The hyperfine ground state of an organic triplet with 9 nuclei

A spin 1, S₁, has H = Σ A S₁·I (model values, MHz) with 4 × ¹H (I = 1/2, A = 50), 2 × ¹⁴N (I = 1, A = 20), 2 × ¹H (I = 1/2, A = 1) and 1 × ¹³C (I = 1/2, A = −4). Bound the lowest energy E₀.

Bounds are rounded outwards (lower ones down, upper ones up), term by term in the sums for δ. Errors come from the printed bounds.

E₀ is at least the sum of the minima of H's parts, and for spins a ≤ b a dot product lies between −a(b+1) and ab. Nucleus by nucleus, E₀ ≥ −4×50×(1/2)×(1 + 1) − 2×20×1×(1 + 1) − 2×1×(1/2)×(1 + 1) − 4×1×(1/2) = −284.

Call the groups' total spins S₂ to S₅. A star of bonds has no sign problem, so by Perron–Frobenius the ground state has each at its largest size, K = 4×1/2 = 2 for S₂, 2×1 = 2 for S₃, 2×1/2 = 1 for S₄ and 1/2 for S₅. Lieb–Mattis gives its total spin, S = |2 + 2 + 1 − 1/2 − 1| = 7/2. The collinear state gives E₀ ≤ −1×(50×2 + 20×2 + 1×1 + 4×1/2) = −143, and group by group E₀ ≥ −50×1×(2 + 1) − 20×1×(2 + 1) − 1×1×(1 + 1) − 4×1×(1/2) = −214.

Slice the couplings into nested layers, each with one coupling to a sum of spins S(…):
  30 S₁·S₂ ≥ −30×1×(2 + 1) = −90
  19 S₁·S(2,3) ≥ −19×1×(4 + 1) = −95
  S₁·S(2,3,4) ≥ −1×1×(5 + 1) = −6
  −4 S₁·S₅ ≥ −4×1×(1/2) = −2
So E₀ ≥ −193.

The negative couplings give at least −2, and the positive ones can be treated better. Split S₁ into 2 spins 1/2, and minimize each alone. For spin 1/2 and A > 0 the ground state has every group up and the central spin down, mixed with single flip-flops. Its energy is −ΣAK/2 − δ, where the secular equation reads δ = Σ A²K/(2ΣAK + 2δ − A). Here 2ΣAK = 282 and A²K = 50²×2 = 5000, 20²×2 = 800, 1²×1 = 1. The right side falls with δ, so upper and lower bounds alternate, starting from half the largest A:
  δ ≤ 25 gives δ ≥ 5000/282 + 800/312 + 1/331 ≥ 17.73 + 2.56 + 0.003 = 20.293
  δ ≥ 20.293 gives δ ≤ 5000/272.586 + 800/302.586 + 1/321.586 ≤ 18.35 + 2.65 + 0.004 = 21.004
  δ ≤ 21.004 gives δ ≥ 5000/274.008 + 800/304.008 + 1/323.008 ≥ 18.247 + 2.631 + 0.003 = 20.881
  δ ≥ 20.881 gives δ ≤ 5000/273.762 + 800/303.762 + 1/322.762 ≤ 18.265 + 2.634 + 0.004 = 20.903
So E₀ ≥ −2 − 2×(282/4 + 20.903) = −184.806.

From above, couple spins of sizes a and b to c (a ⊗ b → c), step by step. In a coupled state Sᵢ acts as gᵢS(X) (projection theorem), with g = 1 at first. Joining X to Y adds the energy G times the product S(X)·S(Y), where G = Σ A gᵢgⱼ over the bonds between them:
  Align S(1,5) to 3/2: g = 1/3 for spin 1/2 and 2/3 for spin 1, inner bonds −4×0.5 = −2.
  Align S(2,3) to 4: g = 1/2.
  S(1,5) with S(2,3), 3/2 ⊗ 4 → 5/2: product (8.75 − 3.75 − 20)/2 = −7.5, G = 50×(1/2)×(2/3) + 20×(1/2)×(2/3) = 70/3, energy −175; g scales by (3.75 − 7.5)/8.75 = −3/7 and 10/7.
  S(1,2,3,5) with S₄, 5/2 ⊗ 1 → 7/2: product (15.75 − 8.75 − 2)/2 = 2.5, G = 1×(−2/7) = −2/7, energy −5/7.
So E₀ ≤ −2 − 175 − 5/7 = −1244/7, with S = 7/2.

Diagonalizing 28 states certifies −183.87 ≤ E₀ ≤ −183.86 MHz. Measured from the upper end, and relative to the 40.86 that it gains below the collinear state, the errors are 245% for nuclei, 74% for groups, 22% for layers, 2.3% for δ and 15% for the coupled state. At total Sᶻ = 7/2, ⟨Sᶻ⟩ ≈ −0.679 for S₁, 1.670 for S₂, 1.882 for S₃, 0.998 for S₄ and −0.371 for S₅.